Cutting the cation of 2,2′-binaphthyl into fragments: lower bounds in the Hubbard model

The neutral parent is C₂₀H₁₄, with the SMILES c1ccc2cc(-c3ccc4ccccc4c3)ccc2c1. Its 20 carbons, numbered in that order, have one π orbital each, and the 23 bonds are 1–2–…–16, 17–18–19–20, 1–20, 4–19, 6–17, 7–16 and 10–15. The Hamiltonian is H = −t Σ hᵢⱼ + U Σ nᵢ↑nᵢ↓, where hᵢⱼ = Σσ (c†ᵢσ cⱼσ + h.c.) hops along a bond. Here t = 1 and U = 12, so energies are in units of t.

We bound E₀, the lowest energy of this finite lattice model with 19 π electrons, using interacting pieces of at most six atoms.

Bounds are rounded outwards (lower ones down, upper ones up, after a tiny safety margin that can shift even round values). Gaps and percentages come from the printed numbers.

From above, the best determinant found gives −4.918 and a matrix-product state of bond dimension 300 gives E₀ ≤ −6.979, with a hopping energy of −11.4. For a lower bound, put xᵢ = nᵢ − 1 and qᵢ = xᵢ²/2. Since Σxᵢ = −1, the on-site terms equal 12Σqᵢ − 6, and any multiple μ(Σxᵢ + 1) can be subtracted. If H is cut into pieces, E₀ is at least the sum of their lowest eigenvalues, each taken over all electron numbers N and spins S (Anderson's bound).

Start with the bonds. Each term is shared equally among those of the 23 pieces that contain it. Here μ = −5.4, which leaves a constant of −0.6. Like pieces share a row.

piece | how many | N, S | energy ≥
−h₁₂ + 6(q₁ + q₂) + 2.7(x₁ + x₂) | 8 | 1, 1/2 | −0.701
−h₃₄ + 6q₃ + 4q₄ + 2.7x₃ + 1.8x₄ | 12 | 1, 1/2 | −0.752
−h₄,₁₉ + 4(q₄ + q₁₉) + 1.8(x₄ + x₁₉) | 3 | 2, 0 | −0.829

So E₀ ≥ −0.6 − 8×0.701 − 12×0.752 − 3×0.829 = −17.719. The pieces' ground states disagree: ⟨q₄⟩ is 0.073 in {4, 19} but 0.262 in {4, 5} (the symmetry-averaged trial state has 0.056). Moving a little of a term to the piece where it contributes the higher energy raises the sum.

The next table tunes the shares, then adds a free-electron piece that spans the whole graph (its minimum is −Σ|one-electron levels|), and then lets overlapping pieces trade terms Sᵢ·Sⱼ, xᵢxⱼ and longer hops that cancel in the sum. Each entry has its own tuned μ. A linking piece is a bond that those rings miss, with its neighbours if that makes at most six.

pieces | how many | atoms in each | equal | tuned | free piece | trades | gap/hopping energy | seconds
bonds | 23 | 2 | −16.72 | −16.68 | −16.39 | −16.39 | 83% | 2.0
stars (an atom and its neighbours) | 20 | 3–4 | −10.50 | −9.40 | −9.40 | −9.36 | 21% | 2.9
connected triples | 32 | 3 | −11.43 | −10.58 | −10.58 | −10.56 | 31% | 3.8
hexagons with linking pieces | 5 | 6 | −8.82 | −8.35 | −8.35 | −8.32 | 12% | 11
connected sets of four | 50 | 4 | −10.90 | −9.04 | −9.04 | −8.90 | 17% | 25
bonds with all their neighbours | 23 | 4–6 | −9.93 | −8.60 | −8.60 | −8.48 | 13% | 23

For the hexagons with linking pieces, the three steps remove 26%, 0% and 2% of the equal shares' gap.

Here is a whole certificate on the hexagons with linking pieces, with the shares from the column “tuned” rounded. Here μ = −4.2, which leaves a constant of −1.8. Copies are images under the twofold symmetry of H. A piece's slack is its mean in the symmetry-averaged trial state less its bound.

piece | copies | N, S | energy ≥ | slack
−(h₁₂ + h₁,₂₀ + h₂₃ + h₃₄ + h₁₉,₂₀) − 0.5h₄,₁₉ + 12(q₁ + q₂ + q₃ + q₂₀) + 5.8q₄ + 6q₁₉ + 4.2(x₁ + x₂ + x₃ + x₂₀) + 2.2(x₄ + x₁₉) | 2 | 6, 0 | −1.515 | 0.272
−(h₄₅ + h₁₇,₁₈ + h₁₈,₁₉) − 0.5(h₄,₁₉ + h₆,₁₇) − 0.7h₅₆ + 6.2q₄ + 10.6q₅ + 4.2q₆ + 9.2q₁₇ + 12q₁₈ + 6q₁₉ + 2(x₄ + x₁₉) + 3.7x₅ + 1.6x₆ + 3.2x₁₇ + 4.2x₁₈ | 2 | 5, 1/2 | −1.407 | 0.322
−0.3(h₅₆ + h₇,₁₆) − h₆₇ − 0.5(h₆,₁₇ + h₇₈) + 1.4(q₅ + q₁₆) + 7.8(q₆ + q₇) + 2.8(q₈ + q₁₇) + 0.5(x₅ + x₁₆) + 2.6(x₆ + x₇) + x₈ + x₁₇ | 1 | 6, 0 | −0.755 | 0.233

So E₀ ≥ −1.8 − 2×1.515 − 2×1.407 − 0.755 = −8.399. The slacks of all copies add up to 1.421, which is this certificate's gap up to rounding, and 45% of that lies in the piece on {4, 5, 6, 17, 18, 19} and its image. The best entry in the table of all the cuts gives −8.32 ≤ E₀ ≤ −6.979.